Two equal rooms joined by two doors

The hard box 0 < x < 16, 0 < y < 6 has a thin hard wall at x = 8, open for 0 < y < 1 and 3 < y < 6. Bound the lowest levels of the continuum −∇².

Bounds, including those on the lowest level's shift, are rounded outwards (lower ones down, upper ones up). Gaps and the shift come from the printed numbers.

Without the wall, the first levels are 73π²/2304 = 0.3127 and 25π²/576 = 0.42837. With the doors shut, the first is 25π²/576 = 0.42837. At energy E, the mode sin qy with q = mπ/6 has κ = √(q² − E), and with unit value at the wall and zero at both ends, its slope drops there by D = 2κ coth 8κ.

Weinstein's method lowers the levels by relaxing ψ = 0 on the wall to the single condition ∫gψ dy = 0. Take g = 2 on (1, 1.25), 3 on (1.25, 2.75) and 12 on (2.75, 3), so that G = ∫g sin qy dy = [2 cos(q) + cos(5q/4) + 9 cos(11q/4) − 12 cos(3q)]/q. At E = 0.401:

m | κ | D | G | G²/D ≤
1 | 0.35615i | −2.366 | 7.067 | −21.10
2 | 0.8340 | 1.668 | 4.360 | 11.40
3 | 1.4375 | 2.875 | −2.436 | 2.07
4 | 1.9964 | 3.993 | −2.899 | 2.11
5 | 2.5403 | 5.081 | 1.052 | 0.22
6 | 3.077 | 6.154 | 0.932 | 0.15
7 | 3.610 | 7.220 | −2.456 | 0.84
8 | 4.1406 | 8.281 | −1.910 | 0.45
9 | 4.6696 | 9.339 | 1.961 | 0.42
10 | 5.198 | 10.40 | 2.222 | 0.48

The later terms add at most 2.14, for a total of at most −0.82. A negative total means that the constraint removes the one level below E, so λ₁ ≥ 0.401. From above, let ψ solve −∇²ψ = Eψ in each room. Across the doors it is piecewise linear, with 0 at the ends and 1 at 0.5, 6 at 3.5 and 6 at 4.5. Its transform is F = [4 sin(q/2) − 2 sin(q) − 12 sin(3q) + 12 sin(7q/2) + 4 sin(9q/2)]/q². At E = 0.406:

m | κ | D | F | F²D ≤
1 | 0.363104i | −3.010 | 8.954 | −241.3
2 | 0.8310 | 1.662 | −8.875 | 131.0
3 | 1.436 | 2.872 | 2.907 | 24.3
4 | 1.995 | 3.990 | 2.764 | 30.5
5 | 2.5393 | 5.079 | −1.293 | 8.5
6 | 3.0763 | 6.153 | −0.405 | 1.1
7 | 3.6094 | 7.219 | 1.276 | 11.8
8 | 4.140 | 8.280 | 0.888 | 6.6
9 | 4.669 | 9.338 | −0.578 | 3.2
10 | 5.197 | 10.39 | −0.229 | 0.6

The later terms add at most 18.5, for a total of at most −5.2. This has the sign of ∫|∇ψ|² − Eψ², so λ₁ ≤ 0.406. With several functions of each kind the sums become matrices, whose negative eigenvalues count the levels. The first row below starts afresh, with a constant g on each piece of wall and a single hat function in each door, and later rows subdivide these, most finely near the wall's tips. Levels that the first row already fixes to within 0.05% are left out.

functions g, ψ | λ₁ | λ₃ | λ₅ | λ₁'s gap/shift | time
1, 2 | 0.396 to 0.412 | 0.748 to 0.808 | 1.171 to 1.204 | 64% | 60 ms
6, 5 | 0.4023 to 0.4045 | 0.7745 to 0.7830 | 1.192 to 1.198 | 8.8% | 80 ms
10, 12 | 0.40296 to 0.40350 | 0.7769 to 0.7790 | 1.193 to 1.195 | 2.1% | 0.1 s
20, 27 | 0.403180 to 0.403226 | 0.7777 to 0.7779 | 1.193 to 1.195 | 0.18% | 0.2 s

The shift of λ₁ from the shut room is 0.02514 to 0.02519, and the table divides by the first. This shift is also the splitting from the lowest odd state, since that ignores the doors.